A quantum dot of six unit cubes in two layers

Layer 1:
· A B
C D ·

Layer 2:
· · E
F · ·

Layers are stacked along z, with x to the right and y up the page. Bound the lowest eigenvalue λ of the continuum −∇² in the union of A to F, with ψ = 0 on its surface. Which shared faces matter most to the lower bound?

Bounds are rounded outwards (lower ones down, upper ones up). Gaps and losses come from the printed bounds.

Enlarging the dot lowers λ, so the enclosing 3×2×2 box gives λ ≥ π²(1/9 + 1/4 + 1/4) ≥ 6.031. The ball of the same volume 6, with a radius just under 1.1273, lies lower too (Faber–Krahn), so λ ≥ π²/1.1273² ≥ 7.766. Along a wall-to-wall chord of length ℓ, the kinetic energy is at least π²/ℓ² per unit probability. Summed over the axis-parallel chords through a point, 1/ℓ² is 1/4 + 1/4 + 1 = 3/2 in A, B, C and D; 1/4 + 1 + 1 = 9/4 in E and F. So λ ≥ 3π²/2 ≥ 14.80.

A plane section, which costs at least its own lowest level (certified separately), can replace two of the chords. Each cube then pays for its section and for the chord normal to it.

normal | sections and their lower bounds | a cheapest cube | λ ≥
x | AD, BE, CF 12.33 | A: 12.33 + π²/4 | 14.79
y | ABE, CDF 9.58 | A: 9.58 + π²/4 | 12.04
z | ABCD 8.58; E, F 19.73 | B: 8.58 + π²/4 | 11.04

The inscribed 2×1×1 box AB gives λ ≤ 9π²/4 ≤ 22.21. A better trial state mixes the normalized ground states of four boxes, each extended by zero: u₁ on AB (2×1×1, level 22.21), u₂ on AD (1×2×1, level 22.21), u₃ on BE (1×1×2, level 22.21) and u₄ on CD (2×1×1, level 22.21). Where they overlap, (∫uᵢuⱼ, ∫∇uᵢ·∇uⱼ) is (0.360, 5.34) for u₁u₂, u₁u₃ and u₂u₄. These are rounded to the safe side, and ψ = 5u₁ + 5u₂ + 3u₃ + 3u₄ has ∫ψ² ≥ 107.6 and ∫|∇ψ|² ≤ 2097.68, so λ ≤ 19.50.

Hersch's method gives each shared face its own number p, and adds p∫ψ² over that face to the energy on one side and −p∫ψ² on the other, which changes nothing in total. Each cube then separates into intervals with these Robin coefficients at their ends (∞ at walls), and λ is at least the lowest cube's level. The table gives each interval's two coefficients and its ground state, with rounded constants and coordinates measured within the cube, and adds up the exact levels, each rounded down.

cube | x ends: ground state | y | z | level ≥
A | (∞, 0.7): sin(1.92x) | (0, ∞): cos(πy/2) | (∞, ∞): sin(πz) | 3.68 + 2.46 + 9.86 = 16.00
B | (−0.7, ∞): sin(0.921(1−x)) | (∞, ∞): sin(πy) | (∞, 2): sin(2.29z) | 0.84 + 9.86 + 5.23 = 15.93
C | (∞, −0.7): sin(0.921x) | (∞, ∞): sin(πy) | (∞, 2): sin(2.29z) | 0.84 + 9.86 + 5.23 = 15.93
D | (0.7, ∞): sin(1.92(1−x)) | (∞, 0): sin(πy/2) | (∞, ∞): sin(πz) | 3.68 + 2.46 + 9.86 = 16.00
E | (∞, ∞): sin(πx) | (∞, ∞): sin(πy) | (−2, ∞): sinh(1.92(1−z)) | 9.86 + 9.86 − 3.67 = 16.05
F | (∞, ∞): sin(πx) | (∞, ∞): sin(πy) | (−2, ∞): sinh(1.92(1−z)) | 9.86 + 9.86 − 3.67 = 16.05

Hence λ ≥ 15.93, set by B and C, which beats the planes' 14.79. Subdividing tightens this. Each row below uses the optimal p on its grid for the lower bound, and Rayleigh–Ritz with piecewise triquadratic functions for the upper one. Graded parts grow as 1:3:5 from both ends.

parts per side | numbers p | functions | lower | upper | gap/upper | time
1 | 5 | 11 | 16.00 | 18.24 | 12% | 9 ms
2 equal | 92 | 207 | 16.75 | 17.99 | 6.9% | 30 ms
4 equal | 944 | 2303 | 17.30 | 17.84 | 3.0% | 0.2 s
4 graded | 944 | 2303 | 17.41 | 17.81 | 2.2% | 0.2 s
6 graded | 3420 | 8591 | 17.58 | 17.79 | 1.2% | 1.2 s

The undivided cubes give 16.00 with optimal p. Here one face at a time is held at p = 0, a plain Neumann cut, and the others are re-optimized.

face | size of its best p | λ ≥ | loss
B–E or C–F | 2.02 | 15.26 | 0.74
A–B or C–D | 0.69 | 15.50 | 0.50
A–D | 0 | 16.00 | <0.01